A lower bound from overlapping impurity models for a 14-site piece of the square lattice in the Hubbard model

The sites, with one orbital each, lie on a square grid:

 1   2   3   4   5
 6   7   8       9
10  11  12  13  14

The 18 nearest-neighbour bonds are 1–2–3–4–5, 6–7–8, 10–11–12–13–14, 1–6, 2–7, 3–8, 5–9, 6–10, 7–11, 8–12 and 9–14. The Hamiltonian is H = −t Σ hᵢⱼ + Σ εᵢnᵢ + U Σ nᵢ↑nᵢ↓, where hᵢⱼ = Σσ (c†ᵢσ cⱼσ + h.c.) hops along a bond. Here t = 1 and U = 2, so energies are in units of t. The site energy εᵢ is −3 on sites 5 and 14, and 0 elsewhere.

We bound E₀, the lowest energy of this finite lattice model with 12 electrons, by writing H as small impurity models plus free electrons.

Bounds are rounded outwards (lower ones down, upper ones up). Gaps and their percentages come from the printed numbers.

The one-electron levels are −3.814, −3.333, −2.862, −1.557, −1.551, −0.488, −0.391, 0, 0.324, 0.720, 0.792, 1.627, 1.652 and 2.882, so 12 free electrons close a shell below a gap of 0.097. The best determinant found, with Sᶻ = 1, gives −21.290 and a matrix-product state of bond dimension 320 gives E₀ ≤ −21.779. The difference, 0.489, serves as the correlation energy.

Let P be the spin-summed density matrix of free electrons at a temperature τ. For τ = 0.2, the best of seven tried for single sites, the chemical potential is −0.48 and the occupations, each rounded from its full value, are over 1.99 (×3), 1.99 (×2), 1.02, 0.78, 0.17, 0.04 and under 0.01 (×5). In P, site i is tied to just one other orbital, its bath fᵢ ∝ Σ Pᵢⱼcⱼ over j ≠ i. Since 2n↑n↓ = (n − 1)² + (n − 1), we take from H, for each site, the two-orbital piece (nᵢ − 1)² − vΣσ(c†ᵢσfᵢσ + h.c.) + a(nᵢ − 1) + b(Σσ f†ᵢσfᵢσ − 1), with fᵢ normalized. What remains has no interaction, and the lowest energies of all the parts add up to a lower bound, although the fᵢ overlap. A piece's lowest energy is taken over all electron numbers. Below, fᵢ is row i of 100P, rounded and without its smallest entries, for the first of the equivalent sites; v, a and b are tuned; and the slack is the piece's mean in the symmetry-averaged trial state less its bound.

sites | fᵢ ∝ | v | a | b | energy ≥ | slack
1, 10 | 53c₂ + 52c₆ + 17c₇ − 17c₁₁ − 16c₈ − 16c₁₂ − 6c₄ + 5c₁₃ + 4c₁₀ | 0.27 | 0.85 | 0.15 | −0.3111 | 0.111
2, 11 | 53c₁ + 45c₃ + 36c₇ + 22c₆ + 19c₈ − 17c₁₀ − 16c₁₁ − 14c₁₂ + 12c₄ − 6c₅ − 6c₁₃ + 3c₁₄ | 0.51 | 0.55 | −0.17 | −0.7284 | 0.063
3, 12 | 57c₄ + 46c₈ + 45c₂ − 16c₁₀ − 15c₆ − 14c₁₁ + 11c₇ − 9c₉ − 7c₅ − 4c₁₃ + 3c₁₄ | 0.47 | 0.71 | 0.28 | −0.5967 | 0.100
4, 13 | 57c₃ + 38c₅ + 14c₈ + 12c₂ − 11c₇ − 8c₆ − 6c₁ − 6c₁₁ + 5c₁₀ − 4c₁₂ − 3c₁₃ | 0.29 | 0.92 | 0.17 | −0.3608 | 0.107
5, 14 | 45c₉ + 38c₄ − 11c₁₄ − 7c₃ − 6c₂ − 5c₈ + 3c₁₁ + 3c₁₂ | 0.29 | −0.92 | 0.24 | −0.5244 | 0.053
6 | 52c₁ + 52c₁₀ + 35c₇ + 22c₂ + 22c₁₁ − 15c₃ − 15c₈ − 15c₁₂ − 8c₄ − 8c₁₃ | 0.51 | 0.4 | −0.32 | −0.7284 | 0.066
7 | 38c₈ + 36c₂ + 36c₁₁ + 35c₆ + 17c₁ + 17c₁₀ + 11c₃ − 11c₄ + 11c₁₂ − 11c₁₃ + 8c₉ | 0.27 | 0.48 | −0.27 | −0.3243 | 0.133
8 | 46c₃ + 46c₁₂ + 38c₇ + 19c₂ + 19c₁₁ − 16c₁ − 16c₁₀ − 15c₆ + 14c₄ + 14c₁₃ − 5c₅ − 5c₁₄ − 3c₉ | 0.37 | 0.58 | −0.11 | −0.4752 | 0.081
9 | 45c₅ + 45c₁₄ − 9c₃ − 9c₁₂ + 8c₇ − 3c₈ | 0.33 | 1.07 | 0.13 | −0.4876 | 0.065

The 14 pieces add up to at least −7.0583. H's one-body matrix less theirs has eigenvalues e = −3.0206, −2.4719, −2.0929, −1.1308, −1.0945, −1.0499, −1.0479, −1.0469, −1.0273, −0.7661, −0.7298, 0.0840, 0.1916 and 1.6829, and the remainder is Σ e(n − 1) over those orbitals, plus Σεᵢ + (U/2)(12 − 14) = −8. With 12 electrons Σ e(n − 1) is at least −8.202, so E₀ ≥ −8 − 8.202 − 7.0583 = −23.2603. The 14 pieces' slacks add up to 1.213, which is 82% of the 1.4813 between this and the upper bound.

With P unrounded, τ sets how far the baths reach. A piece can also be a bond with its baths (orthogonalized to it and each other), any one-body terms and tuned shares of U. Each bound is found and verified in about 0.2 s for sites and 1.1 s for bonds, and gaps are shares of the correlation energy.

τ | neighbours' share of Σ Pᵢⱼ², i ≠ j | E₀ ≥ from 14 sites | gap | E₀ ≥ from 18 bonds | gap
0.1 | 82% | −23.265 | 304% | −22.577 | 163%
0.2 | 84% | −23.242 | 299% | −22.582 | 164%
0.3 | 86% | −23.284 | 308% | −22.572 | 162%
0.5 | 90% | −23.371 | 326% | −22.556 | 159%
0.7 | 93% | −23.444 | 340% | −22.564 | 161%
1 | 96% | −23.512 | 354% | −22.596 | 167%
2 | 99% | −23.563 | 365% | −22.654 | 179%

Without baths, the bounds and gaps are −24.701 (598%) for sites, −24.254 (506%) for bonds, −23.628 (378%) for triples and −23.022 (254%) for connected sets of four. At best, −22.556 ≤ E₀ ≤ −21.779. At other U, the best of those temperatures give:

U | best determinant | E₀ ≤ | τ | E₀ ≥ from sites | gap | τ | E₀ ≥ from bonds | gap
0.5 | −25.6261 | −25.6628 | 0.1 | −26.0149 | 959% | 0.1 | −25.8215 | 432%
1 | −24.148 | −24.269 | 0.1 | −24.997 | 602% | 0.1 | −24.624 | 293%
4 | −16.153 | −17.913 | 0.7 | −20.933 | 172% | 1 | −19.397 | 84%
8 | −12.472 | −14.519 | 2 | −18.707 | 205% | 1 | −16.575 | 100%